Raising a lower bound one operator at a time: 3 electrons in 4 orbitals of BeN at 1.40 Å

BeN, with its nuclei 1.40 Å apart along z. We keep 3 electrons in 4 localized ROHF/cc-pVDZ orbitals of the doublet, and freeze the other 8. Filled in the mean field: 1 = σ(Be–N). Half filled: 2 = π(Be–N). Empty: 3 = π*(Be–N), 4 = σ*(Be–N).

Let a_p and b_p remove an up and a down electron from orbital p, and E_pq = a_p†a_q + b_p†b_q. Then H = Σ h_pq E_pq + ½ Σ (pq|rs) (E_pq E_rs − δ_qr E_ps) is defined by these rounded integrals, with h_pq = h_qp and (pq|rs) = (qp|rs) = (rs|pq). Any others are set to zero. That can drop small repulsion integrals, apart from their mean field, which we add to h. With that and the rounding, this H is only a model of the active space. Energies are in millihartree.
h11 = −2092, h22 = −1451, h33 = −890, h44 = −824, h14 = 247, h23 = 187
(11|11) = 728, (11|22) = 567, (11|33) = 404, (11|44) = 511, (22|22) = 556, (22|33) = 379, (22|44) = 431, (33|33) = 366, (33|44) = 348, (44|44) = 406
(12|12) = 89, (13|13) = 21, (14|14) = 103, (23|23) = 90, (24|24) = 29, (34|34) = 38
(11|14) = −144, (11|23) = −101, (22|14) = −108, (22|23) = −125, (33|14) = −25, (33|23) = −17, (44|14) = −77, (44|23) = −54
(12|13) = −15, (12|24) = −10, (12|34) = 45, (13|24) = 22, (13|34) = 4, (14|23) = 73, (24|34) = 7

E₀ is the lowest energy of this finite-basis H for N↑ = 2 up and N↓ = 1 down electrons. Write u_p = a_p†a_p and d_p = b_p†b_p for the occupations. ⟨H⟩ is linear in the moments, the expectation values of normal-ordered products, which make up the reduced density matrices (RDMs). As H is real, we can take the state to be real, so that a product and its adjoint have the same moment. Minimizing ⟨H⟩ over all values of the moments that meet a chosen set of necessary conditions is a semidefinite program, and gives a lower bound (the variational 2-RDM method, or bootstrap).

The N-representability conditions that we impose are:
- Sum rules: ⟨(N↑ − 2)X⟩ = ⟨(N↓ − 1)X⟩ = 0, where X is 1, a_p†a_q or b_p†b_q.
- Box bounds: a product of occupations has a moment between 0 and 1, and any other moment is within ±0.5.
- ⟨A†A⟩ ≥ 0 for each single operator A that is a product of one or two creators or annihilators.
- The square O†O has ⟨O†O⟩ ≥ 0 for every real combination O of the operators in a chosen basis, so that their moment matrix ⟨A†B⟩ is positive semidefinite. It has a block for each way of changing N↑ and N↓: a†a (with b†b and 1), a†b, b†a, aa, ba, bb, a†a†, a†b†, b†b†, a, b, a† and b†. Complete blocks give the P (pair), Q (hole pair) and G (particle–hole) conditions.

This H is small enough to diagonalize, so we do that first. To make a trial state, we take the main kets of the exact lowest state, and optimize and round their amplitudes. This trial state, which we don't normalize, gives an upper bound. In its kets, pq creates the singlet pair a_p†b_q† + a_q†b_p†, pp creates a_p†b_p†, and a lone p creates a_p†.
ψ = 500|11 2⟩ − 25|44 2⟩ − 17|14 3⟩ + 10|11 3⟩ + 10|34 1⟩ − 7|22 3⟩ − 7|33 2⟩ − 5|24 1⟩ + 3|44 3⟩
Its energy is U ≈ −3873.991, and its correlation energy, counted from its first ket, is 12.0. The orbitals hold 1.99, 1.00, 0.01 and 0.01 electrons, each rounded separately. By the gap we mean U minus the lower bound, and by a gain or loss a rise or fall of the lower bound. We also solve with complete blocks beforehand, and use that bound and E₀ to judge our progress and decide when to stop.

We start with the operators that come nearest to annihilating ψ, those whose ⟨A†A⟩ in ψ is under 0.3 times its average over all states with this number and spin:
Block a†a: all but the constant, u1, u2, a3†a1, a3†a2, a4†a1, a4†a2, d1, b2†b1, b3†b1 and b4†b1
Block a†b: all but a3†b1 and a4†b1
Block b†a: all but b2†a1, b2†a2, b3†a1, b3†a2, b4†a1 and b4†a2
Block aa: all but a2a1
Block ba: all but b1a1 and b1a2
Block a†a†: all but a3†a4†
Block a†b†: all but a3†b2†, a3†b3†, a3†b4†, a4†b2†, a4†b3† and a4†b4†
Block b†b†: b1†b2†, b1†b3†, b1†b4†
Block a: a3, a4
Block b: all but b1
Block a†: a1†, a2†
Block b†: b1†
The bound is then −4167.0.

At each step we look for single operators or small groups that would rule out the current minimizer, and shortlist them, mainly by cheap estimates that use ψ. We try each candidate by solving again, and keep the one that raises the bound most per operator. Those that we show or work through are picked afterwards: the winner, and a sample that favours large gains and violations. Choices are made before rounding, and ties or very near ties are broken arbitrarily. Gains, losses and computed bounds follow from the rounded gaps, so a very small gain or loss shows as zero. Moments, matrix entries, weights and other diagnostics are each rounded from unrounded values, so they can disagree in the last digits, or show as zero when small. Numbers are computed in floating point unless they are called proved. Proved bounds are rounded outwards, and the windows between them come from the printed numbers, as do percentages. By the minimizer we mean the optimal moments, taken near their analytic centre if they aren't unique.

The dual solution is a certificate: it writes ⟨H⟩ as the bound plus nonnegative terms, such as weighted squares. A term's slack is its value in ψ, so the slacks add up to the gap and show where the bound, or ψ, falls short. In a tight certificate, an operator's square can therefore have a large weight only if the operator nearly annihilates ψ. A certificate's split into squares isn't unique, so squares that we quote in different places can come from different splits.

Step 1. The gap is 293.0. We try 38 candidates, and show 13.
Terms with most slack, taking at most one from each block: 206(0.5 + ⟨a1†b1†b4a4⟩) has 93; 146(0.5 + ⟨a2†b1†b4a3⟩) has 65; 102(0.5 − ⟨a1†a2†a4a3⟩) has 48.
(a) The minimizer has ⟨a1†b1†b2a3⟩ = 0.5 (0.01 in ψ; coefficient −30 in ⟨H⟩, counting every term with this moment) and ⟨a1†b1†b3a3⟩ = −0.5 (−0.01 in ψ; coefficient 42 in ⟨H⟩). For A = b1†a3, B = b2†a1, C = b3†a1 and D = b4†a2,
⟨A†A⟩ = ⟨u3⟩ − ⟨u3d1⟩ = 0
⟨A†B⟩ = −⟨a1†b1†b2a3⟩ = −0.5, ⟨B†B⟩ = ⟨u1⟩ − ⟨u1d2⟩ = 1
⟨A†C⟩ = −⟨a1†b1†b3a3⟩ = 0.5, ⟨B†C⟩ = −⟨u1b2†b3⟩ = 0, ⟨C†C⟩ = ⟨u1⟩ − ⟨u1d3⟩ = 1
⟨A†D⟩ = −⟨a2†b1†b4a3⟩ = 0.5, ⟨B†D⟩ = −⟨a1†b4†b2a2⟩ = 0, ⟨C†D⟩ = −⟨a1†b4†b3a2⟩ = 0, ⟨D†D⟩ = ⟨u2⟩ − ⟨u2d4⟩ = 1
So O = A + 0.3B − 0.3C − 0.3D has ⟨O†O⟩ = −0.63, against 0.22 in ψ.
Adding b2†a1, b3†a1 and b4†a2 would constrain ⟨a2†b1†b4a3⟩, ⟨a1†b1†b3a3⟩, ⟨a1†b1†b2a3⟩, ⟨a1†a4⟩ and ⟨u2b1†b4⟩, whose box-bound terms have slack 65 + 20 + 15 + 2 + 2 = 104. They gain 110.7, and separately they gain 19.6, 25.4 and 70.6.
(b) The minimizer has ⟨a1†b1†b4a4⟩ = −0.5 (−0.05 in ψ; coefficient 206 in ⟨H⟩), ⟨a2†b1†b4a3⟩ = −0.5 (−0.05 in ψ; coefficient 146 in ⟨H⟩), ⟨u3⟩ = 0, ⟨u4⟩ = 0, ⟨d1⟩ = 1, ⟨u1u4⟩ = 0, ⟨u2u3⟩ = 0, ⟨d1d4⟩ = 0 and ⟨a1†a3†a4a2⟩ = 0. For O = a1†a4 + a2†a3 + 0.7 b4†b1,
⟨O†O⟩ = [⟨u4⟩ − ⟨u1u4⟩] + [⟨u3⟩ − ⟨u2u3⟩] + 0.49[⟨d1⟩ − ⟨d1d4⟩] − 2⟨a1†a3†a4a2⟩ + 1.4⟨a1†b1†b4a4⟩ + 1.4⟨a2†b1†b4a3⟩ = 0.00 + 0.00 + 0.49 + 0.00 − 0.70 − 0.70 = −0.91, against 0.36 in ψ.
Adding b4†b1 would constrain ⟨a1†b1†b4a4⟩, ⟨a2†b1†b4a3⟩ and ⟨b1†b4⟩, whose box-bound terms have slack 93 + 65 + 2 = 160. It gains 152.8.
Gains from other candidates: a3†a2 → 116.2; b2†b1 → 29.4; a3†b1 → 109.2; a4†b1 → 138.2; b4†a1 → 100.9; b1a1 → 141.0; b1a2 → 105.3; a4†b4† → 104.6; b2†b4† → 5.0; a4† → 5.0; b4† → 4.9.
We keep b4†b1, which moves an electron from σ(Be–N) to σ*(Be–N).

Step 2. The gap is 140.2. We try 31 candidates, and show 10.
(a) The minimizer has ⟨u2a1†a4⟩ = −0.50 (0.00 in ψ; coefficient −196 in ⟨H⟩), ⟨u2⟩ = 0.94, ⟨u4⟩ = 0.01 and ⟨u1u4⟩ = 0. For O = a1†a4 + 0.4 u2,
⟨O†O⟩ = [⟨u4⟩ − ⟨u1u4⟩] + 0.16⟨u2⟩ + 0.8⟨u2a1†a4⟩ = 0.01 + 0.15 − 0.40 = −0.24, against 0.16 in ψ.
Adding u2 gains 4.9.
(b) The minimizer has ⟨a2†b1†b3a4⟩ = −0.5 (−0.02 in ψ; coefficient 44 in ⟨H⟩), ⟨u2d3⟩ = 0 and ⟨u4d1⟩ = 0.01. For O = b1†a4 − 0.4 b3†a2,
⟨O†O⟩ = [⟨u4⟩ − ⟨u4d1⟩] + 0.16[⟨u2⟩ − ⟨u2d3⟩] + 0.8⟨a2†b1†b3a4⟩ = 0.00 + 0.15 − 0.40 = −0.25, against 0.15 in ψ.
Adding b3†a2 would constrain ⟨a2†b1†b3a4⟩, whose box-bound term has slack 21. It gains 20.1.
(c) The minimizer has ⟨a1†b1†b2a3⟩ = 0.5 (0.01 in ψ; coefficient −30 in ⟨H⟩), ⟨u1⟩ = 0.99, ⟨u3⟩ = 0.06, ⟨d1⟩ = 1.00, ⟨d2⟩ = 0.00, ⟨u1d1⟩ = 0.99 and ⟨u3d2⟩ = 0.00. For O = a1†b1† − 0.4 a3†b2†,
⟨O†O⟩ = [1 − ⟨u1⟩ − ⟨d1⟩ + ⟨u1d1⟩] + 0.16[1 − ⟨u3⟩ − ⟨d2⟩ + ⟨u3d2⟩] − 0.8⟨a1†b1†b2a3⟩ = 0.00 + 0.15 − 0.40 = −0.25, against 0.15 in ψ.
Adding a3†b2† would constrain ⟨a1†b1†b2a3⟩, whose box-bound term has slack 15. It gains 13.8.
Gains from other candidates: a3†a1 → 85.4; a4†a2 → 83.1; b2†b1 → 24.5; a3†b1 → 48.3; b1a1 → 44.4; a4†b2† → 13.6; a4†b3† → 24.8.
We keep a3†a1, which moves an electron from σ(Be–N) to π*(Be–N).

Step 3. The gap is 54.8. We try 31 candidates.
Slack in each block or other part of the certificate, leaving out any that rounds to zero: box bounds 31, a†a 19, a†b 3, ba 2.
The off-diagonal moments that lower the minimizer's energy most, relative to ψ, are ⟨a2†b1†b4a3⟩ = −0.25 (−0.05 in ψ; coefficient 146 in ⟨H⟩), ⟨a2†b1†b3a4⟩ = −0.5 (−0.02 in ψ; coefficient 44 in ⟨H⟩) and ⟨a2†b1†b2a4⟩ = 0.5 (0.01 in ψ; coefficient −20 in ⟨H⟩).
As a check, we then solve for each operator not yet in block a†a, with these gains: the constant → 0.1; u1 → 0.1; u2 → 0.1; a3†a2 → 15.9; a4†a1 → 6.1; a4†a2 → 32.4; d1 → 0.1; b2†b1 → 10.2; b3†b1 → 21.2.
And for each not yet in block a†b: a3†b1 → 12.2; a4†b1 → 35.5.
And for each not yet in block b†a: b2†a1 → 0.0; b2†a2 → 8.9; b3†a1 → 0.0; b3†a2 → 19.3; b4†a1 → 0.9; b4†a2 → 7.6.
And for each not yet in block aa: a2a1 → 1.3.
And for each not yet in block ba: b1a1 → 4.3; b1a2 → 42.7.
And for each not yet in block a†a†: a3†a4† → 1.3.
And for each not yet in block a†b†: a3†b2† → 0.0; a3†b3† → 0.0; a3†b4† → 8.7; a4†b2† → 9.0; a4†b3† → 19.4; a4†b4† → 1.9.
The best of these is also the best of our candidates. We keep b1a2, which takes a pair from σ(Be–N) and π(Be–N). To see why b4a3 and b1a2 go together, note that b4a3|14 3⟩ = b1a2|11 2⟩ and b4a3|34 1⟩ = −b1a2|11 2⟩. In ψ, |14 3⟩, |34 1⟩ and |11 2⟩ have amplitudes −17, 10 and 500, so they cancel in b4a3 + 0.054 b1a2. Its square averages to 0.000036 in ψ, against 0.0029 for b4a3 alone. The new certificate has b1a2 in the square of b4a3 + 0.45 b3a4 − 0.21 b2a4 + 0.07 b1a2 + …, with weight 715, and its cross terms with b1a2 supply 97 of the coefficient 146 of ⟨a2†b1†b4a3⟩ in ⟨H⟩.

In tables, O combines the new operators, and perhaps some already in the basis, so that its square has a negative average at the minimizer.

Step 4. The gap is 12.11. We try 22 candidates, and show 9.
Slack by part: a†a 8.9, a†b 2.4, ba 0.7, a†a† 0.1.
The minimizer has ⟨a1†b1†b4a4⟩ = −0.120 (−0.05 in ψ; coefficient 206 in ⟨H⟩), ⟨u4d1⟩ = 0.014 (0.001 in ψ), ⟨u1⟩ = 0.98, ⟨u4⟩ = 0.017 and ⟨u1d4⟩ = 0.00. For O = b1†a4 − 0.1 b4†a1,
⟨O†O⟩ = [⟨u4⟩ − ⟨u4d1⟩] + 0.01[⟨u1⟩ − ⟨u1d4⟩] + 0.2⟨a1†b1†b4a4⟩ = 0.0030 + 0.0098 − 0.0240 = −0.0112, against 0.0030 in ψ.
Adding b4†a1 gains 1.93.
Other candidates:
add | O | ⟨O†O⟩ | in ψ | gain
a4†a1 | b1†b4 + 0.1 a4†a1 | −0.012 | 0.0056 | 5.40
a4†a2 | a1†a3 + 0.7 b1†b2 − 0.14 a4†a2 | −0.0044 | 0.010 | 0.24
b3†b1 | a2†a4 − 0.12 a3†a1 + 0.03 b3†b1 | −0.00044 | 0.0076 | 0.22
a3†b1 | a2†b4 + 0.9 a1†b3 − 0.1 a3†b1 | −0.0049 | 0.0011 | 0.75
a4†b1 | a1†b4 − 0.1 a4†b1 | −0.012 | 0.0025 | 3.19
b1a1 | b4a4 + 0.1 b1a1 | −0.013 | 0.0025 | 5.54
a3†a4† | a1†a2† − 0.12 a3†a4† | −0.00086 | 0.0074 | 0.06
a4†b4† | a1†b1† + 0.1 a4†b4† | −0.012 | 0.0029 | 1.82
We keep b1a1, which takes a pair from σ(Be–N). Note that b4a4|44 2⟩ = b1a1|11 2⟩. These kets have amplitudes −25 and 500 in ψ, so they cancel in b4a4 + 0.05 b1a1. Its square averages to 0.000049 in ψ, against 0.0025 for b4a4 alone. The new certificate has b1a1 in the square of b4a4 + 0.41 b3a3 − 0.29 b2a3 + 0.08 b1a1 + …, with weight 581, and its cross terms with b1a1 supply 88 of the coefficient 206 of ⟨a1†b1†b4a4⟩ in ⟨H⟩.

Step 5. The gap is 6.57. We try 21 candidates, and show 7.
Terms with most slack: the square of a2†a4 − 0.13 b4†b3 − 0.11 a3†a1 + 0.1 a1†a2 + … with weight 466 has 2.7; the square of a4†b4 + 0.52 a3†b3 − 0.5 a1†b1 − 0.43 a3†b2 + … with weight 254 has 0.8.
(a) The minimizer has ⟨u1b1†b4⟩ = 0.0113 (0.0088 in ψ; coefficient −288 in ⟨H⟩) and ⟨a1†b1†b4a4⟩ = −0.072 (−0.049 in ψ; coefficient 206 in ⟨H⟩). For A = a1†b4, B = a1†b1 and C = a4†b1,
⟨A†A⟩ = ⟨d4⟩ − ⟨u1d4⟩ = 0.0051
⟨A†B⟩ = ⟨b1†b4⟩ − ⟨u1b1†b4⟩ = −0.0015, ⟨B†B⟩ = ⟨d1⟩ − ⟨u1d1⟩ = 0.0004
⟨A†C⟩ = −⟨a1†b1†b4a4⟩ = 0.072, ⟨B†C⟩ = −⟨d1a1†a4⟩ = 0.002, ⟨C†C⟩ = ⟨d1⟩ − ⟨u4d1⟩ = 0.99
So O = A + 0.9B − 0.07C has ⟨O†O⟩ = −0.0028, against 0.00093 in ψ.
Adding a4†b1 gains 0.09.
(b) The minimizer has ⟨a1†a2†a4a3⟩ = 0.11 (0.03 in ψ; coefficient −102 in ⟨H⟩) and ⟨u1u4⟩ = 0.008 (0.000 in ψ). For A = a1†a4, B = a3†a2 and C = b4†b1,
⟨A†A⟩ = ⟨u4⟩ − ⟨u1u4⟩ = 0.006
⟨A†B⟩ = −⟨a1†a2†a4a3⟩ = −0.106, ⟨B†B⟩ = ⟨u2⟩ − ⟨u2u3⟩ = 0.98
⟨A†C⟩ = ⟨a1†b1†b4a4⟩ = −0.072, ⟨B†C⟩ = ⟨a2†b4†b1a3⟩ = 0.00, ⟨C†C⟩ = ⟨d1⟩ − ⟨d1d4⟩ = 0.99
So O = A + 0.1B + 0.1C has ⟨O†O⟩ = −0.010, against 0.0070 in ψ.
Adding a3†a2 gains 4.10.
Gains from other candidates: a4†a1 → 2.36; a2a1 → 0.55; b4b1 and b3b2 → 0.01; a3†a4† → 0.55; a4†b4† → 0.05.
We keep a3†a2, which moves an electron from π(Be–N) to π*(Be–N).

Step 6. The gap is 2.471. We try 20 candidates, and show 9.
Slack by part: box bounds 0.04, single operators 0.08, a†a 1.17, a†b 0.50, aa 0.03, ba 0.62, a†a† 0.03.
(a) The minimizer has ⟨a1†b1†b4a4⟩ = −0.065 (−0.049 in ψ; coefficient 206 in ⟨H⟩) and ⟨a2†b1†b4a3⟩ = −0.067 (−0.054 in ψ; coefficient 146 in ⟨H⟩). For A = b1†b4, B = a3†a2 and C = a4†a1,
⟨A†A⟩ = ⟨d4⟩ − ⟨d1d4⟩ = 0.0059
⟨A†B⟩ = ⟨a2†b1†b4a3⟩ = −0.067, ⟨B†B⟩ = ⟨u2⟩ − ⟨u2u3⟩ = 0.99
⟨A†C⟩ = ⟨a1†b1†b4a4⟩ = −0.065, ⟨B†C⟩ = −⟨a1†a3†a4a2⟩ = 0.00, ⟨C†C⟩ = ⟨u1⟩ − ⟨u1u4⟩ = 0.99
So O = A + 0.07B + 0.07C has ⟨O†O⟩ = −0.0029, against 0.00086 in ψ.
Adding a4†a1 gains 1.389.
(b) The minimizer has ⟨u1b1†b4⟩ = 0.022 (0.009 in ψ; coefficient −288 in ⟨H⟩). For A = a1†b4, B = a1†b1 and C = a4†b1,
⟨A†A⟩ = ⟨d4⟩ − ⟨u1d4⟩ = 0.0033
⟨A†B⟩ = ⟨b1†b4⟩ − ⟨u1b1†b4⟩ = −0.0028, ⟨B†B⟩ = ⟨d1⟩ − ⟨u1d1⟩ = 0.003
⟨A†C⟩ = −⟨a1†b1†b4a4⟩ = 0.065, ⟨B†C⟩ = −⟨d1a1†a4⟩ = −0.004, ⟨C†C⟩ = ⟨d1⟩ − ⟨u4d1⟩ = 0.99
So O = A + 0.5B − 0.06C has ⟨O†O⟩ = −0.0027, against 0.00019 in ψ.
Adding a4†b1 gains 0.480.
Gains from other candidates: the constant → 0.155; u1 → 0.180; u1, u2 and a4†a1 → 2.105; u2 → 0.132; a3†b1 → 0.317; b4b1 and b3b2 → 0.006; a4†b4† → 0.418.
We keep a4†a1, which moves an electron from σ(Be–N) to σ*(Be–N). Note that b1†b4|44 2⟩ = a4†a1|11 2⟩. These kets have amplitudes −25 and 500 in ψ, so they cancel in b1†b4 + 0.05 a4†a1. Its square averages to 0.0030 in ψ, against 0.0055 for b1†b4 alone. The new certificate has a4†a1 in the square of b1†b4 + 0.45 a1†a4 + 0.22 a2†a3 + 0.06 a4†a1 + …, with weight 553, and its cross terms with a4†a1 supply 69 of the coefficient 206 of ⟨a1†b1†b4a4⟩ in ⟨H⟩.

Step 7. The gap is 1.082. We try 18 candidates, and show 8.
Terms with most slack: the square of b3a1 + 0.79 b4a2 + 0.51 b2a4 + 0.49 b1a3 + … with weight 96 has 0.21; the square of b1†b4 + 0.78 a1†a4 + 0.25 a2†a3 + 0.24 d3 + … with weight 480 has 0.19.
add | O | ⟨O†O⟩ | in ψ | gain
1 | b1†b4 + 0.4 a2†a3 + 0.07 a4†a1 + 0.06 a3†a2 − 0.05 | −0.0022 | 0.0017 | 0.658
u1 | b1†b4 + 0.4 a2†a3 + 0.07 a4†a1 + 0.06 a3†a2 − 0.05 u1 | −0.0023 | 0.0017 | 0.676
u2 | b1†b4 + 0.4 a2†a3 + 0.07 a4†a1 + 0.06 a3†a2 − 0.05 u2 | −0.0021 | 0.0017 | 0.635
d1 | b1†b4 + 0.4 a2†a3 + 0.07 a4†a1 + 0.06 a3†a2 − 0.05 d1 | −0.0023 | 0.0017 | 0.658
b2†b1 | a2†a4 + 0.4 a1†a3 − 0.2 a4†a3 + 0.1 b3†b4 − 0.04 a3†a1 − 0.02 b2†b1 | −0.000085 | 0.00090 | 0.034
a4†b1 | a1†b4 + 0.4 a1†b1 − 0.05 a4†b1 | −0.0015 | 0.00004 | 0.259
b4b1, b3b2 | b4b1 + b3b2 | −0.00027 | 0 | 0.002
a4†b4† | a1†b1† − 0.4 a1†b4† + 0.05 a4†b4† | −0.00093 | 0.00050 | 0.173
We keep u1, which counts the up electrons in σ(Be–N).

Step 8. The gap is 0.406. We try 22 candidates, and show 10.
Terms with most slack: the square of a3a2 + … with weight 205 has 0.08; the square of a1†a4† + … with weight 205 has 0.08.
add | O | ⟨O†O⟩ | in ψ | gain
1 | b1†b4 − 0.68 u1 − 0.5 u4 + 0.05 a3†a2 + 0.05 a4†a1 + 0.67 | −0.00062 | 0.00040 | 0.040
u2 | b1†b4 − 0.33 u1 + 0.32 u2 + 0.3 u3 + 0.05 a3†a2 + 0.05 a4†a1 | −0.00039 | 0.00049 | 0.040
a4†a2 | a1†a3 − 0.9 b1†b3 + 0.8 b1†b2 − 0.07 a4†a2 − 0.03 a3†a1 | −0.00050 | 0.00057 | 0.055
a4†a2, b2†b1, b3†b1 | a1†a3 − 0.04 a4†a2 − 0.02 b2†b1 + 0.02 b3†b1 | −0.00076 | 0.00015 | 0.275
d1 | b1†b4 − 0.23 u1 + 0.22 d1 + 0.2 u3 + 0.05 a3†a2 + 0.05 a4†a1 | −0.000079 | 0.00012 | 0.040
b2†b1, b3†b1 | a2†a4 + 0.5 a1†a3 − 0.04 a3†a1 − 0.03 b2†b1 + 0.03 b3†b1 | −0.00086 | 0.00055 | 0.196
a4†b1 | a1†b4 − 0.05 a4†b1 | −0.00082 | 0.000049 | 0.185
b4b1, b3b2 | b4b1 + b3b2 | −0.00060 | 0 | 0.007
a3†b2†, a3†b3†, a4†b4† | a1†b1† + 0.05 a4†b4† − 0.02 a3†b2† + 0.02 a3†b3† | −0.00069 | 0.00013 | 0.157
a4†b4† | a1†b1† − 0.4 a1†b4† + 0.2 a2†b2† + 0.05 a4†b4† | −0.00038 | 0.00046 | 0.024
We keep a4†b1, which moves an electron from σ(Be–N) to σ*(Be–N) and flips its spin. Note that a1†b4|44 2⟩ = −a4†b1|11 2⟩. These kets have amplitudes −25 and 500 in ψ, so they cancel in a1†b4 − 0.05 a4†b1. Its square averages to 0.000049 in ψ, against 0.0025 for a1†b4 alone. The new certificate has a4†b1 in the square of a1†b4 + 0.28 a1†b1 + 0.23 a2†b3 − 0.06 a4†b1 + …, with weight 321, and its cross terms with a4†b1 supply 38 of the coefficient 206 of ⟨a1†b1†b4a4⟩ in ⟨H⟩.

With 8 operators added, the bound is −3874.212 and the gap is 0.221. We stop here, because little is left to gain in this way.

Gains from completing one block: a†a → 0.165; a†b → 0.030; b†a → 0.000; aa → 0.006; bb → 0.010; a†a† → 0.006; a†b† → 0.015; b†b† → 0.000.
Completing every block, which gives all of P, Q and G, would leave a gap of 0.051. Adding the T1 and T2 conditions as well, ⟨O†O + OO†⟩ ≥ 0 for every cubic O, would leave 0.013.

To see which of the first 7 choices still matter, we take each out of the final basis in turn:
operators | gain when added | loss if removed now
b4†b1 | 152.8 | 1.025
a3†a1 | 85.4 | 0.106
b1a2 | 42.7 | 1.027
b1a1 | 5.54 | 1.676
a3†a2 | 4.10 | 3.55
a4†a1 | 1.389 | 1.666
u1 | 0.676 | 0.602

The sum-of-squares certificate for the conditions that we chose, rounded to rational numbers and verified in exact arithmetic, proves E₀ ≥ −3874.212. These are some of its main squares:
weight | operator | slack
652 | b1†b4 + 0.58 a1†a4 + 0.26 a2†a3 + 0.12 u3 + … | 0.044
465 | b4a4 + 0.66 b3a3 + 0.13 b4a1 + 0.13 b3a2 + … | 0.003
440 | b3a4 + 0.41 b4a3 + 0.17 b2a4 − 0.08 b2a1 + … | 0.0002
341 | a1†b4 + 0.22 a2†b3 + 0.18 a3†b3 − 0.1 a3†b2 + … | 0.0002
176 | b4a3 + 0.25 b3a1 + 0.17 b2a1 + 0.16 b1a3 + … | 0.0005
101 | a1†a4 − 0.82 a2†a3 − 0.13 d2 − 0.12 b2†b3 + … | 0.004
Since b1†b4 takes an electron from the nearly empty σ*(Be–N), it nearly annihilates ψ, and its square averages to only 0.0055 there.

With the trial state, we have proved −3874.212 ≤ E₀ ≤ −3873.991, a window of 0.221, or 1.8% of ψ's correlation energy. Our earlier diagonalization gave E₀ ≈ −3874.004, so the lower bound is off by 0.208 and the upper by 0.013.